H₆⁵⁺ as a regular octahedron: a lower bound from the local energy, built term by term

An electron moves around these fixed nuclei, with positions (x, y, z) in bohr:
  1: charge 1 at (2.55, 0, 0)
  2: charge 1 at (0, 2.55, 0)
  3: charge 1 at (−2.55, 0, 0)
  4: charge 1 at (0, −2.55, 0)
  5: charge 1 at (0, 0, 2.55)
  6: charge 1 at (0, 0, −2.55)
E is the ground-state energy. In atomic units, without the constant repulsion between the nuclei, H = −∇²/2 + V, where V is the sum over the nuclei of −(charge)/(distance from the nucleus). Write Δ for ∇².
A variational calculation with many Gaussians gives E ≈ −2.07978 (computed). The task is to prove a lower bound without a basis set.

Terms that are alike share a coefficient, and are written as sums:
  Σ is over all the nuclei
  Σ_K is over the pairs (1, 2), (1, 4), (1, 5), (1, 6), (2, 3), (2, 5), (2, 6), (3, 4), (3, 5), (3, 6), (4, 5) and (4, 6), 3.6 apart
  Σ_L is over the pairs (1, 3), (2, 4) and (5, 6), 5.1 apart
  Σ_U is over the triples (1, 2, 3), (1, 4, 3), (1, 5, 3), (1, 6, 3), (2, 1, 4), (2, 3, 4), (2, 5, 4), (2, 6, 4), (5, 1, 6), (5, 2, 6), (5, 3, 6) and (5, 4, 6)
Inside a sum, a, b and d are the electron's distances from the first, second and third nucleus. So |∇a| = 1 and Δa = 2/a, and c = ∇a·∇b is the cosine of the angle between the directions to the two nuclei. Also r² = x² + y² + z².

The local energy of φ = exp(−S) is
  W = Hφ/φ = V + ΔS/2 − |∇S|²/2.
For any state ψ, integration by parts gives ⟨ψ|H − W|ψ⟩ = ∫|∇ψ − ψ∇φ/φ|²/2 ≥ 0, so E ≥ inf W (Barta's inequality). Here S must be finite inside the region. It may have cusps, but no kink across a surface, which would add a delta function to W. W is concave in the coefficients of S, so optimizing them is a convex problem with one constraint for each configuration, and only a few constraints are active. Adding a multiple of f to S changes W at the rate Δf/2 − ∇S·∇f. It can raise the best bound by at most its coefficient times the sum of these rates, weighted by the active constraints' Lagrange multipliers. Limits are for ε → 0⁺. Where W diverges, the constraint is that its leading coefficient is not negative, and the rates are those of that coefficient. The rates use the printed coefficients. Multipliers and optimized values are only computed. The multipliers add up to 1, apart from those where W diverges, and negligible ones are left out. “Proved” means that W ≥ the bound was verified for all configurations by interval arithmetic on boxes, with 1/r as a coordinate far away, and with each pole bounded through its coefficient. Proved bounds are rounded down, and the gaps and their percentages come from the bounds and E as printed.

Start with S = α Σ(a), a product of orbitals on all the nuclei. W's poles at the nuclei must not be negative, so α ≥ 1. But far away all the ∇a are parallel, so |∇S|² tends to at least 36, and the best bound is only −18. S needs each cusp only near its own nucleus.

Each new term comes from a scan of simple ones, with additive constants sized from the variational calculation. Every candidate in turn is added, with all the coefficients roughly optimized, and one is picked by how close its bound comes to the computed E, with a penalty for a long formula. The other candidates shown are sampled afterwards, favouring those that gain, but leaving out any that beat it or nearly tie. Pairs of the candidates shown are tried too, though some may be skipped. A pair is kept only if it looks clearly better than those tried that include the term picked and have no tiny coefficient. The search also tries dropping a term that it added earlier, or changing any additive constant in it. These tries are reported only when they are adopted.

Round 1. About 80 candidates are tried for a term βf, including these:
  f = 1/(10 + r²), Δf = 8r²/(10 + r²)³ − 6/(10 + r²)².
  f = Σ_K(1/(a² + b²)), Δf = Σ_K(−12/(a² + b²)² + 8a²/(a² + b²)³ + 8b²/(a² + b²)³ + 16abc/(a² + b²)³).
  f = ln(Σ(exp(−0.8a))), for which, with m for the sum, ∇m = Σ((−0.8 exp(−0.8a))∇a), Δm = Σ((0.64 − 1.6/a) exp(−0.8a)) and Δf = Δm/m − |∇m|²/m².
  f = Σ(a²/(2 + a)), Δf = Σ(6/(2 + a) − 6a/(2 + a)² + 2a²/(2 + a)³).
  f = Σ_L(ln(10 + (a − b)²)), Δf = Σ_L(4(a − b)/(a(10 + (a − b)²)) − 4(a − b)/(b(10 + (a − b)²)) + 4(1 − c)/(10 + (a − b)²) + 8(a − b)²(c − 1)/(10 + (a − b)²)²).
  f = Σ_U(abd/(a + b + d)²).
With all the coefficients optimized again:
  f | best β | bound
  1/(10 + r²) | no gain (meaning under about 1% of what is left to gain)
  Σ_K(1/(a² + b²)) | no gain
  ln(Σ(exp(−0.8a))) | −1.5 | −2.19
  Σ(a²/(2 + a)) | −2.0 | −2.38
  Σ_L(ln(10 + (a − b)²)) | −2.0 | −3.78
  Σ_U(abd/(a + b + d)²) | 0.77 | −2.43
Keep ln(Σ(exp(−0.8a))), so that S = α Σ(a) + β ln(Σ(exp(−0.8a))).
With β = −1.5 and α = 0.074, E ≥ −2.189 is proved, which leaves a gap of 0.11 to the computed E.
At the optimum, the active constraints are:
  (1) (0, 0, 0), 2.6 from nuclei 1, 2, 3, 4, 5 and 6: multiplier 0.67
  (2) (0, 0, 3.1), 0.55 from nucleus 5: multiplier 0.33

Round 2. About 70 candidates are tried for a term γf, including these:
  f = Σ_U(ln(a + b + d)).
  f = Σ_K((a − b)⁴), Δf = Σ_K(8(a − b)³/a − 8(a − b)³/b + 24(1 − c)(a − b)²).
  f = Σ_L((a − b)²), Δf = Σ_L(12 − 4a/b − 4b/a − 4c).
  f = ln(Σ(1/(3 + a))), for which, with m for the sum, ∇m = Σ((−1/(3 + a)²)∇a), Δm = Σ(2/(3 + a)³ − 2/(a(3 + a)²)) and Δf = Δm/m − |∇m|²/m².
With all the coefficients optimized again:
  f | rates at (1), (2) | weighted sum | best γ | bound
  Σ_U(ln(a + b + d)) | 1.74, −2.89 | 0.21 | 0.18 | −2.153
  Σ_K((a − b)⁴) | 0, −680 | −220 | −0.00038 | −2.112
  Σ_L((a − b)²) | 12, −14 | 3.4 | 0.015 | −2.139
  ln(Σ(1/(3 + a))) | −0.038, 0.096 | 0.0062 | 1.9 | −2.178
Keep Σ_K((a − b)⁴), so that S = α Σ(a) + β ln(Σ(exp(−0.8a))) + γ Σ_K((a − b)⁴).
With γ = −0.00038, β = −1.16 and α = 0.108, E ≥ −2.113 is proved, which leaves a gap of 0.033.
At the optimum, the active constraints are:
  (1) (1.1, 0, 0), 1.5 from nucleus 1: multiplier 0.49
  (2) (0.25, 0.09, 3.27), 0.77 from nucleus 5: multiplier 0.34
  (3) (0, 1.8, 0), 0.75 from nucleus 2: multiplier 0.17

Round 3. About 70 candidates are tried for a term δf, including these:
  f = Σ_K((a − b)²/(a + b)²), Δf = Σ_K(4(a − b)/(a(a + b)²) − 4(a − b)/(b(a + b)²) + 4(1 − c)/(a + b)² − 4(a − b)²/(a(a + b)³) − 4(a − b)²/(b(a + b)³) + 12(1 + c)(a − b)²/(a + b)⁴).
  f = Σ(ln(3 + a²)), Δf = Σ(6/(3 + a²) − 4a²/(3 + a²)²).
  f = ln(Σ(1/(5 + a²))), for which, with m for the sum, ∇m = Σ((−2a/(5 + a²)²)∇a), Δm = Σ(8a²/(5 + a²)³ − 6/(5 + a²)²) and Δf = Δm/m − |∇m|²/m².
  f = ln(Σ(1/(3 + a)²)), for which, with m for the sum, ∇m = Σ((−2/(3 + a)³)∇a), Δm = Σ(6/(3 + a)⁴ − 4/(a(3 + a)³)) and Δf = Δm/m − |∇m|²/m².
  f = 1/(10 + r²).
  f = 1/Σ(1/(1 + a)), for which, with m for the sum, ∇m = Σ((−1/(1 + a)²)∇a), Δm = Σ(2/(1 + a)³ − 2/(a(1 + a)²)) and Δf = 2|∇m|²/m³ − Δm/m².
With all the coefficients optimized again:
  f | rates at (1), (2), (3) | weighted sum | best δ | bound
  Σ_K((a − b)²/(a + b)²) | 0.59, 0.97, −0.77 | 0.49 | 0.037 | −2.101
  Σ(ln(3 + a²)) | 1.06, −1.91, 1.51 | 0.13 | 0.21 | −2.098
  ln(Σ(1/(5 + a²))) | −0.098, 0.16, −0.20 | −0.028 | −0.58 | −2.103
  ln(Σ(1/(3 + a)²)) | −0.065, 0.24, −0.18 | 0.019 | 0.91 | −2.099
  1/(10 + r²) | −0.020, 0.020, −0.016 | −0.0057 | −1.3 | −2.108
  1/Σ(1/(1 + a)) | 0.027, −0.13, 0.083 | −0.017 | −1.5 | −2.095
Keep 1/Σ(1/(1 + a)), so that S = α Σ(a) + β ln(Σ(exp(−0.8a))) + γ Σ_K((a − b)⁴) + δ/Σ(1/(1 + a)).
With δ = −1.5, γ = −0.00047, β = −1.39 and α = 0.1347, E ≥ −2.0952 is proved, which leaves a gap of 0.015.
At the optimum, the active constraints are:
  (1) (0.9, 0.9, 0.9), 2.1 from nuclei 1, 2 and 5: multiplier 0.68
  (2) (0.2, 3.6, 0.1), 1.1 from nucleus 2: multiplier 0.21
  (3) (0, 0, 2.21), 0.34 from nucleus 5: multiplier 0.11

Round 4. About 60 candidates are tried for a term ηf, including these:
  f = ln(Σ(exp(−2a))), for which, with m for the sum, ∇m = Σ((−2 exp(−2a))∇a), Δm = Σ((4 − 4/a) exp(−2a)) and Δf = Δm/m − |∇m|²/m².
  f = Σ_K(1/(a + b)), Δf = Σ_K(−2/(a(a + b)²) − 2/(b(a + b)²) + 4(1 + c)/(a + b)³).
  f = Σ_K(ln(3 + (a − b)²)), Δf = Σ_K(4(a − b)/(a(3 + (a − b)²)) − 4(a − b)/(b(3 + (a − b)²)) + 4(1 − c)/(3 + (a − b)²) + 8(a − b)²(c − 1)/(3 + (a − b)²)²).
  f = Σ_L((a − b)²).
  f = Σ_K((a − b)²/(a + b)²).
With all the coefficients optimized again:
  f | rates at (1), (2), (3) | weighted sum | best η | bound
  ln(Σ(exp(−2a))) | 1.1, 1.2, −4.9 | 0.46 | 0.0097 | −2.0912
  Σ_K(1/(a + b)) | −0.059, 0.52, −0.95 | −0.035 | −0.035 | −2.0944
  Σ_K(ln(3 + (a − b)²)) | 2.1, −0.80, −2.6 | 0.97 | 0.0044 | −2.0921
  Σ_L((a − b)²) | 3.6, −5.1, −8.1 | 0.49 | 0.0010 | −2.0948
  Σ_K((a − b)²/(a + b)²) | 0.54, 1.1, −6.4 | −0.11 | −0.033 | −2.0934
Keep ln(Σ(exp(−2a))), so that S = α Σ(a) + β ln(Σ(exp(−0.8a))) + γ Σ_K((a − b)⁴) + δ/Σ(1/(1 + a)) + η ln(Σ(exp(−2a))).
With η = 0.01, δ = −1.7, γ = −0.00045, β = −1.496 and α = 0.1315, E ≥ −2.0918 is proved, which leaves a gap of 0.012.
At the optimum, the active constraints are:
  (1) (1.27, 0.56, 0.56), 1.5 from nucleus 1: multiplier 0.69
  (2) (0.4, 0.4, 3.5), 1.1 from nucleus 5: multiplier 0.25
  (3) (0, 0, 2.31), 0.24 from nucleus 5: multiplier 0.06

Round 5. About 55 candidates are tried for a term ζf, including these:
  f = ln(Σ(1/(1 + a²))), for which, with m for the sum, ∇m = Σ((−2a/(1 + a²)²)∇a), Δm = Σ(8a²/(1 + a²)³ − 6/(1 + a²)²) and Δf = Δm/m − |∇m|²/m².
  f = ln(Σ(1/(1 + a))), for which, with m for the sum, ∇m = Σ((−1/(1 + a)²)∇a), Δm = Σ(2/(1 + a)³ − 2/(a(1 + a)²)) and Δf = Δm/m − |∇m|²/m².
  f = Σ_K(ln(3 + (a − b)²)).
  f = Σ_K(ln(10 + (a − b)²)), Δf = Σ_K(4(a − b)/(a(10 + (a − b)²)) − 4(a − b)/(b(10 + (a − b)²)) + 4(1 − c)/(10 + (a − b)²) + 8(a − b)²(c − 1)/(10 + (a − b)²)²).
  f = Σ_K(ln(a + b)), Δf = Σ_K(2/(a(a + b)) + 2/(b(a + b)) − 2(1 + c)/(a + b)²).
  f = Σ_K(ln(1 + ab)), Δf = Σ_K(2a/(b(1 + ab)) + 2b/(a(1 + ab)) + 2c/(1 + ab) − a²/(1 + ab)² − b²/(1 + ab)² − 2abc/(1 + ab)²).
With all the coefficients optimized again:
  f | rates at (1), (2), (3) | weighted sum | best ζ | bound
  ln(Σ(1/(1 + a²))) | 0.031, 0.62, −1.8 | 0.068 | 0.080 | −2.0859
  ln(Σ(1/(1 + a))) | −0.0218, 0.274, −1.08 | −0.011 | −0.26 | −2.0900
  Σ_K(ln(3 + (a − b)²)) | 1.06, −0.898, −4.75 | 0.22 | 0.0024 | −2.0909
  Σ_K(ln(10 + (a − b)²)) | 0.67, −0.56, −3.2 | 0.13 | 0.011 | −2.0905
  Σ_K(ln(a + b)) | 0.87, −3.2, 5.7 | 0.14 | 0.012 | −2.0904
  Σ_K(ln(1 + ab)) | 1.1, −7.1, 22 | 0.30 | 0.011 | −2.0897
Keep ln(Σ(1/(1 + a²))), so that S = α Σ(a) + β ln(Σ(exp(−0.8a))) + γ Σ_K((a − b)⁴) + δ/Σ(1/(1 + a)) + η ln(Σ(exp(−2a))) + ζ ln(Σ(1/(1 + a²))).
With ζ = 0.08, η = 0.015, δ = −2.12, γ = −0.00041, β = −1.724 and α = 0.1296, E ≥ −2.0862 is proved, which leaves a gap of 0.0064.

In all, S = 0.1296 Σ(a) − 1.724 ln(Σ(exp(−0.8a))) − 0.00041 Σ_K((a − b)⁴) − 2.12/Σ(1/(1 + a)) + 0.015 ln(Σ(exp(−2a))) + 0.08 ln(Σ(1/(1 + a²)))
gives E ≥ −2.0862. The gap is 0.31% of the binding energy, −E.